Ising chain, with J₁, J₂, J₃, J₄ and h

An infinite chain has spins σ = ±1. The energy is the sum over i of w = J₁σᵢ₋₁σᵢ + J₂σᵢ₋₂σᵢ + J₃σᵢ₋₃σᵢ + J₄σᵢ₋₄σᵢ − hσᵢ. Bound the least energy per site, E₀, over all sequences, for (J₁, J₂, J₃, J₄, h) = (4, 3, 3, 3, 10), (2, −1, 1, 2, 5), (3, 2, 2, 1, 5) and (1, −2, 1, 3, 1).

A sequence is a walk v → v′ on 16 states, the last four symbols, and w(x) is the cost of appending x. For any function u, u(v′) − u(v) telescopes, so E₀ ≥ min [w + u(v′) − u(v)] over all steps. Any cycle's mean cost is an upper bound, and the best u reaches the minimum mean cycle.

For (4, 3, 3, 3, 10), no step is cheaper than appending + to −−−−, so E₀ ≥ −4 − 3 − 3 − 3 − 10 = −23.

v | w(+) | w(−)
++++ | 3 | −3
+++− | −5 | 5
++−+ | −3 | 3
++−− | −11 | 11
+−++ | −3 | 3
+−+− | −11 | 11
+−−+ | −9 | 9
+−−− | −17 | 17
−+++ | −3 | 3
−++− | −11 | 11
−+−+ | −9 | 9
−+−− | −17 | 17
−−++ | −9 | 9
−−+− | −17 | 17
−−−+ | −15 | 15
−−−− | −23 | 23

Write the state as abde. A linear program finds the best polynomial u of each degree.
Karp's algorithm finds the cycle (++−+−), which gives E₀ ≤ −5. Gaps are relative to the full range of the energy per site, from the minimum to the maximum mean cycle, 28.
Degree 1, 4 coefficients: u = d + 5e gives E₀ ≥ −13, a gap of 29%.
Degree 2, 10 coefficients: u = 3a + 4b + 5d + 7e − ab − ad − 2ae − bd − 2be − 2de gives E₀ ≥ −5. Then no excess Δ = w + u(v′) − u(v) + 5 is negative:

v | u | Δ(+) | Δ(−)
++++ | 10 | 8 | 0
+++− | 8 | 0 | 0
++−+ | 8 | 4 | 0
++−− | −2 | 0 | 4
+−++ | 10 | 4 | 0
+−+− | 0 | 0 | 4
+−−+ | 4 | 0 | 0
+−−− | −14 | 0 | 8
−+++ | 12 | 0 | 4
−++− | 2 | 0 | 12
−+−+ | 6 | 0 | 8
−+−− | −12 | 4 | 20
−−++ | 8 | 0 | 8
−−+− | −10 | 4 | 20
−−−+ | −2 | 0 | 12
−−−− | −28 | 8 | 28

Δ vanishes along +−+− → −+−+ → +−++ → −++− → ++−+ → +−+−, which repeats (++−+−), so E₀ = (J₂ + J₃ − 3J₁ − 3J₄ − h)/5 = −5. The only other such cycle, (++++−−), shares no state with it, so there is no residual entropy. Now vary J₂ alone. As E₀ is concave, certificates at the crossings and limits (not shown) prove the whole table.

a ground state | E₀ | range
(+−) | J₂ − 4 | J₂ ≤ −3
(++++−+−) | (3J₂ − 40)/7 | −3 ≤ J₂ ≤ 1/2
(++−+−) | (J₂ − 28)/5 | 1/2 ≤ J₂ ≤ 3
(++++−−) | (−12 − J₂)/3 | 3 ≤ J₂ ≤ 6
(+++−−) | (−12 − 3J₂)/5 | 6 ≤ J₂ ≤ 27/2
(++−−) | 3 − J₂ | J₂ ≥ 27/2

For (2, −1, 1, 2, 5), no step is cheaper than appending + to −−+−, so E₀ ≥ −2 − 1 − 1 − 2 − 5 = −11.

v | w(+) | w(−)
++++ | −1 | 1
+++− | −5 | 5
++−+ | 1 | −1
++−− | −3 | 3
+−++ | −3 | 3
+−+− | −7 | 7
+−−+ | −1 | 1
+−−− | −5 | 5
−+++ | −5 | 5
−++− | −9 | 9
−+−+ | −3 | 3
−+−− | −7 | 7
−−++ | −7 | 7
−−+− | −11 | 11
−−−+ | −5 | 5
−−−− | −9 | 9

Karp's algorithm finds the cycle (++−+−), which gives E₀ ≤ −17/5. Gaps are relative to the full range, 62/5.
Degree 1, 4 coefficients: u = (b + 4e)/2 gives E₀ ≥ −6, a gap of 21%.
Degree 2, 10 coefficients: u = (11a + 15b + 15d + 29e − 6ab + 7ad − 4ae − 6bd + 3be − 6de)/10 gives E₀ ≥ −17/5. Then no excess Δ = w + u(v′) − u(v) + 17/5 is negative:

v | u | Δ(+) | Δ(−)
++++ | 29/5 | 12/5 | 0
+++− | 7/5 | 4/5 | 4
++−+ | 19/5 | 26/5 | 0
++−− | −3 | 18/5 | 4
+−++ | 23/5 | 0 | 0
+−+− | 7/5 | 0 | 28/5
+−−+ | 1/5 | 14/5 | 0
+−−− | −27/5 | 14/5 | 28/5
−+++ | 21/5 | 0 | 28/5
−++− | −9/5 | 0 | 56/5
−+−+ | 5 | 0 | 14/5
−+−− | −17/5 | 0 | 42/5
−−++ | 3/5 | 0 | 8
−−+− | −21/5 | 8/5 | 76/5
−−−+ | −1 | 0 | 26/5
−−−− | −41/5 | 8/5 | 62/5

Δ vanishes along +−+− → −+−+ → +−++ → −++− → ++−+ → +−+−, which repeats (++−+−), so E₀ = (J₂ + J₃ − 3J₁ − 3J₄ − h)/5 = −17/5. No other cycle ties. A cheapest fault, …(++−+−) ++++−+− (++−+−)…, pays 4/5 on +++− → ++−+. Now vary h ≥ 0 alone.

a ground state | E₀ | range
(++−+−−+−) | −5/2 | 0 ≤ h ≤ 1/2
(++−+−) | (−12 − h)/5 | 1/2 ≤ h ≤ 11/2
(++++−+−) | (−8 − 3h)/7 | 11/2 ≤ h ≤ 9
(+) | 4 − h | h ≥ 9

For (3, 2, 2, 1, 5), no step is cheaper than appending + to −−−−, so E₀ ≥ −3 − 2 − 2 − 1 − 5 = −13.

v | w(+) | w(−)
++++ | 3 | −3
+++− | −3 | 3
++−+ | −1 | 1
++−− | −7 | 7
+−++ | −1 | 1
+−+− | −7 | 7
+−−+ | −5 | 5
+−−− | −11 | 11
−+++ | 1 | −1
−++− | −5 | 5
−+−+ | −3 | 3
−+−− | −9 | 9
−−++ | −3 | 3
−−+− | −9 | 9
−−−+ | −7 | 7
−−−− | −13 | 13

Karp's algorithm finds the cycle (+++−−), which gives E₀ ≤ −13/5. Gaps are relative to the full range, 78/5.
Degree 1, 4 coefficients: u = 5e/2 gives E₀ ≥ −8, a gap of 35%.
Degree 2, 10 coefficients: u = (9a + 19b + 25d + 37e − 7ab − 3ad − 9ae − 11bd − 13be − 17de)/10 gives E₀ ≥ −13/5. Then no excess Δ = w + u(v′) − u(v) + 13/5 is negative:

v | u | Δ(+) | Δ(−)
++++ | 3 | 28/5 | 0
+++− | 17/5 | 2/5 | 0
++−+ | 21/5 | 14/5 | 0
++−− | −11/5 | 0 | 12/5
+−++ | 27/5 | 6/5 | 0
+−+− | 3/5 | 0 | 4
+−−+ | 11/5 | 0 | 8/5
+−−− | −47/5 | 6/5 | 8
−+++ | 5 | 8/5 | 0
−++− | 9/5 | 0 | 18/5
−+−+ | 5 | 0 | 6/5
−+−− | −5 | 4/5 | 36/5
−−++ | 23/5 | 0 | 14/5
−−+− | −19/5 | 12/5 | 52/5
−−−+ | 1/5 | 0 | 28/5
−−−− | −15 | 24/5 | 78/5

Δ vanishes along ++−− → +−−+ → −−++ → −+++ → +++− → ++−−, which repeats (+++−−), so E₀ = (J₁ − 3J₂ − 3J₃ + J₄ − h)/5 = −13/5. The only other such cycle, (++−+−), shares no state with it, so there is no residual entropy. Now vary h ≥ 0 alone.

a ground state | E₀ | range
(+−) | −2 | 0 ≤ h ≤ 2
(+++−−) | (−8 − h)/5 | 2 ≤ h ≤ 7
(++++−+−) | −3h/7 | 7 ≤ h ≤ 28/3
(++++−) | (8 − 3h)/5 | 28/3 ≤ h ≤ 16
(+) | 8 − h | h ≥ 16

For (1, −2, 1, 3, 1), no step is cheaper than appending + to −−+−, so E₀ ≥ −1 − 2 − 1 − 3 − 1 = −8.

v | w(+) | w(−)
++++ | 2 | −2
+++− | 0 | 0
++−+ | 6 | −6
++−− | 4 | −4
+−++ | 0 | 0
+−+− | −2 | 2
+−−+ | 4 | −4
+−−− | 2 | −2
−+++ | −4 | 4
−++− | −6 | 6
−+−+ | 0 | 0
−+−− | −2 | 2
−−++ | −6 | 6
−−+− | −8 | 8
−−−+ | −2 | 2
−−−− | −4 | 4

Karp's algorithm finds the cycle (++++−−−−), which gives E₀ ≤ −3. Gaps are relative to the full range, 8.
Degree 1, 4 coefficients: u = b/2 gives E₀ ≥ −7, a gap of 50%.
Degree 2, 10 coefficients: u = (a + b + d + e + 2ad − 2ae + 2be)/2 gives E₀ ≥ −3. Then no excess Δ = w + u(v′) − u(v) + 3 is negative:

v | u | Δ(+) | Δ(−)
++++ | 3 | 5 | 0
+++− | 2 | 1 | 0
++−+ | 0 | 9 | 0
++−− | −1 | 5 | 0
+−++ | 0 | 5 | 0
+−+− | 3 | 1 | 0
+−−+ | −3 | 9 | 0
+−−− | 0 | 5 | 0
−+++ | 2 | 0 | 7
−++− | −3 | 0 | 11
−+−+ | 3 | 0 | 3
−+−− | −2 | 0 | 7
−−++ | −1 | 0 | 7
−−+− | −2 | 0 | 11
−−−+ | 0 | 0 | 3
−−−− | −1 | 0 | 7

Δ vanishes along −−−− → −−−+ → −−++ → −+++ → ++++ → +++− → ++−− → +−−− → −−−−, which repeats (++++−−−−), so E₀ = (J₁ − J₃ − 2J₄)/2 = −3. The only other such cycle, (++−+−−+−), shares no state with it, so there is no residual entropy. Now vary J₂ alone.

a ground state | E₀ | range
(+−) | 1 + J₂ | J₂ ≤ −17/4
(++−+−) | (J₂ − 12)/5 | −17/4 ≤ J₂ ≤ −3
(++++−−−−) | −3 | −3 ≤ J₂ ≤ 3
(++++−−−) | (−18 − J₂)/7 | 3 ≤ J₂ ≤ 19/4
(+++−−−) | (−5 − J₂)/3 | 19/4 ≤ J₂ ≤ 25/4
(+++−−) | −3J₂/5 | 25/4 ≤ J₂ ≤ 15/2
(++−−) | 3 − J₂ | J₂ ≥ 15/2